Sums of squares for a spin-½ chain with XXZ, YZY, ZX and Z terms

Each site n ∈ ℤ has a spin ½, with Pauli matrices Xₙ, Yₙ, Zₙ, and

H = Σₙ [XₙXₙ₊₁Zₙ₊₂ + YₙZₙ₊₁Yₙ₊₂ − 2 ZₙXₙ₊₁ + 0.25 Zₙ].

Bound the ground-state energy per site, e, by writing H as a constant plus squares.

Bounds are rounded outwards (lower ones down, upper ones up), but values after ≈ are rounded to the nearest. Gaps come from the printed numbers.

Term by term, e ≥ −4.25. Anticommuting terms do better: (X₁X₂Z₃ − 2Z₁X₂ + Y₂Z₃Y₄ + 0.25Z₂)² = 6.0625, so e ≥ −√6.0625 ≥ −2.463.

A square A†A has a nonnegative mean, and a Pauli string's lies in [−1, 1]. Write ≃ for equality once summed over translates.
A = 9 + Z₂ − 4Z₁X₂ − 4Z₂X₃ + 4X₁X₂Z₃ + 4Y₂Z₃Y₄ has A†A = 146 + 18Z₂ − 8X₃ − 72Z₁X₂ − 72Z₂X₃ + 72X₁X₂Z₃ − 32X₁Y₂Y₃ + 32X₂Y₃Y₄ + 72Y₂Z₃Y₄ ≃ 146 − 8X₁ + 18Z₁ − 144Z₁X₂ + 72X₁X₂Z₃ + 72Y₁Z₂Y₃.
The summand of H is then ≃ (1/72) A†A − 73/36 + (1/9) X₁, so e ≥ −73/36 − 1/9 = −77/36 ≈ −2.1389.

A better choice:
B = 9 − 11Z₂X₃ + 5X₁X₂Z₃ − 6X₁Y₂Y₃ + 3iZ₁Y₂X₃ + 6X₂Y₃Y₄ + 5Y₂Z₃Y₄ has B†B = 333 − 66Z₁X₂ − 318Z₂X₃ + 222X₁X₂Z₃ − 218X₁Y₂Y₃ − 30Y₁Z₂Y₃ + 218X₂Y₃Y₄ + 222Y₂Z₃Y₄ − 30Z₁Y₃Y₄ ≃ 333 − 384Z₁X₂ + 222X₁X₂Z₃ + 192Y₁Z₂Y₃ − 30Z₁Y₃Y₄.
C = 1 + 2X₁X₂Z₃ − iX₁Y₂X₃ − 2X₁Y₂Y₃ − iZ₁Y₂X₃ + iX₂X₃Y₄ + 2X₂Y₃Y₄ + 2Y₂Z₃Y₄ has C†C = 20 + 8Z₃ − 16Z₂X₃ + 4X₁X₂Z₃ − 4X₁Y₂Y₃ + 4Y₁Z₂Y₃ + 4X₂Y₃Y₄ + 4Y₂Z₃Y₄ + 4Z₁Y₃Y₄ ≃ 20 + 8Z₁ − 16Z₁X₂ + 4X₁X₂Z₃ + 8Y₁Z₂Y₃ + 4Z₁Y₃Y₄.
The summand of H is then ≃ (1/252) B†B + (5/168) C†C − 23/12 + (1/84) Z₁, so e ≥ −23/12 − 1/84 = −27/14 ≈ −1.9286.

Matrix-product states of bond dimension χ give e ≤ −1.757 (χ = 2), −1.772 (χ = 4) and −1.773 (χ = 8 to 32). From its unrounded means, the best has ⟨B†B⟩ = 15 and ⟨C†C⟩ = 3.02. With their weights these contribute 0.060 + 0.090 = 0.150 to its excess of about 0.156 over −27/14, and the leftover strings the rest. The best product state found has −1.533, which puts the correlation energy at about 0.240. Gaps to −1.773 below are fractions of that.

A semidefinite program finds the best squares built from all strings, of limited length, in a window of sites, with leftover terms of H bounded by their size:

most factors | most sites spanned | window | strings | e ≥ | gap | time
1 | 1 | 4 | 13 | −4.012 | 933% | 0.02 s
1 | 1 | 12 | 37 | −4.012 | 933% | 0.03 s
2 | 2 | 4 | 40 | −2.319 | 228% | 0.03 s
2 | 2 | 10 | 112 | −2.182 | 170% | 0.4 s
2 | 3 | 6 | 100 | −1.851 | 33% | 0.2 s
3 | 3 | 4 | 112 | −1.852 | 33% | 0.2 s
3 | 3 | 6 | 208 | −1.785 | 5.0% | 3 s
2 | 3 | 10 | 184 | −1.846 | 30% | 3 s

So −1.785 ≤ e ≤ −1.773. The lower bound comes from the row (3, 3, 6), by a separate certificate that is not printed. The row (2, 3, 6) falls from −1.851 to −1.937 when the squares may not use YₙYₙ₊₁ anywhere, −1.937 without ZₙYₙ₊₂, −1.927 without XₙZₙ₊₁, −1.902 without XₙYₙ₊₁, −1.901 without YₙZₙ₊₁, −1.900 without XₙXₙ₊₂, −1.899 without ZₙZₙ₊₂ and −1.887 without Xₙ. Other strings, which it uses no more than these, were not tested.

uncertified mean | best row's optimum | trial state
XₙXₙ₊₁Zₙ₊₂ | −0.369 | −0.380
YₙZₙ₊₁Yₙ₊₂ | −0.194 | −0.151
ZₙXₙ₊₁ | 0.540 | 0.547
Zₙ | −0.568 | −0.592
ZₙYₙ₊₂Yₙ₊₃ | −0.179 | −0.187